Stark shift of thiophene-3-carbaldehyde at 2 kV/cm

Treat thiophene-3-carbaldehyde (SMILES O=Cc1ccsc1), with the dihedral C(also bonded to H and S)–C–C–O near 180°, as a rigid rotor with principal axes a, b and c, ignoring nuclear spin and any torsion or inversion (whose tunnelling can average away a component of a real dipole). Its calculated dipole (B3LYP/def2-SVPD) is 3.01 D along the a axis and 0.97 D along the b axis. With no angular momentum about the field, a state is a function of the field's direction n = (x, y, z) in the frame (a, b, c). In GHz, with its rounded rotational constants, a coupling of 0.5034 per D·kV/cm and L = −i n×∇ on the unit sphere,

H = 6.78 L_x² + 1.46 L_y² + 1.2 L_z² − 3.03x − 0.98y.

Bound its lowest eigenvalue E, and how well 2 kV/cm orients the dipole. All claims are about this model, not about experiment.

Bounds, including derived ones and any figure marked "at least", are rounded outwards (lower ones down, upper ones up), and the field term's minimum is rounded down. Gaps and percentages come from the printed bounds.

The field term alone gives E ≥ −3.18455. To use the kinetic energy, take Barta's bound E ≥ min Hψ/ψ with ψ = exp(k·n). The linear part of this local energy is (2.66k_x − 3.03)x + (7.98k_y − 0.98)y, when k_z = 0, and the rest is −6.78(n×k)_x² − 1.46(n×k)_y² − 1.2(n×k)_z². Cancelling the linear part, with k ≈ (1.14, 0.123, 0), proves E ≥ −2.00. The better choice k = (0.76, 0.1, 0) has

Hψ/ψ ≈ −1.0084x − 0.182y − 0.012x² + 0.1824xy − 0.6931y² − 0.9111z².

Add 0.912(x² + y² + z² − 1), which is zero, and complete the squares:

0.9(x + 0.1013y − 0.5602)² + 0.2096(y − 0.1904)² + 0.000904z² − 1.2021.

Done in exact fractions, this gives E ≥ −1.203.

From above, k = (0.92, 0.11, 0) has |⟨n⟩| = coth 2|k| − 1/(2|k|) = 0.510744, with |k| = 0.926553, and energy (0.510744/0.926553)(1.33·0.92² + 3.99·0.11² − 3.03·0.92 − 0.98·0.11). Hence E ≤ −0.9488.

For a convergent ladder, keep the spherical harmonics up to J, and within the rest replace the field term by its minimum, about −3.18455. That lowers H and leaves only shell J + 1 coupled; higher shells lie above 1.2(J + 2)(J + 3) − 3.18455. At J = 0 the coupled levels solve E = −3.03²/[3(−0.525 − E)] − 0.98²/[3(4.795 − E)], the rest of shell 1 lies at 5.055, and the bound is the least of all these.

J | lower | Ritz (upper) | gap/|E| | time
0 | −2.1 | 0 | 219% | 4 ms
1 | −0.990 | −0.896 | 9.8% | 4 ms
2 | −0.9571 | −0.9558 | 0.14% | 6 ms
3 | −0.9567991 | −0.9567933 | 0.00061% | 6 ms
4 | −0.95679846 | −0.95679844 | 2.1×10⁻⁶% | 6 ms

So the exponentials miss E by 26% from below and 0.84% from above, and the ladder passes them at J = 1 and J = 2. Second-order perturbation theory, −(3.03²/2.66 + 0.98²/7.98)/3 = −1.191, is too low by at least 0.23. Harmonic libration about the field, with quanta 2.765 and 3.537, gives half their sum less 3.18455, or −0.0336, too high by at least 0.92. Taken alone, the dipole along a gives [−0.92565, −0.92564] and the dipole along b gives [−0.039992, −0.039991]; their sum is too low by at least 0.0088.

E is concave in the field, and its slope against the relative field is −√(3.03² + 0.98²)⟨cos⟩, for the angle between dipole and field. At 1.98 and 2.02 kV/cm it is at least −0.940723 and −0.972954, against at most −0.956798 midway. So (−0.940723 + 0.956798)/0.01 ≤ √(3.03² + 0.98²)⟨cos⟩ ≤ (−0.956798 + 0.972954)/0.01, and for thiophene-3-carbaldehyde ⟨cos⟩ lies in [0.5047, 0.5074]. The last Ritz state has ⟨n⟩ = (0.511, 0.063, 0), uncertified, for a dipole along (0.951, 0.308, 0). The next eigenvalue of this H, 2.66 above E without a field, lies in [3.085402, 3.085403] by the last row's matrices, which is 4.04220 to 4.04221 above it.

Gaps and ratios use the printed bounds unless stated. Intermediate decimals and uncertified values are each rounded from full precision, but the libration estimate uses the printed ones. The comparisons with E use the table's best bounds, which are tighter than the worked exponentials'.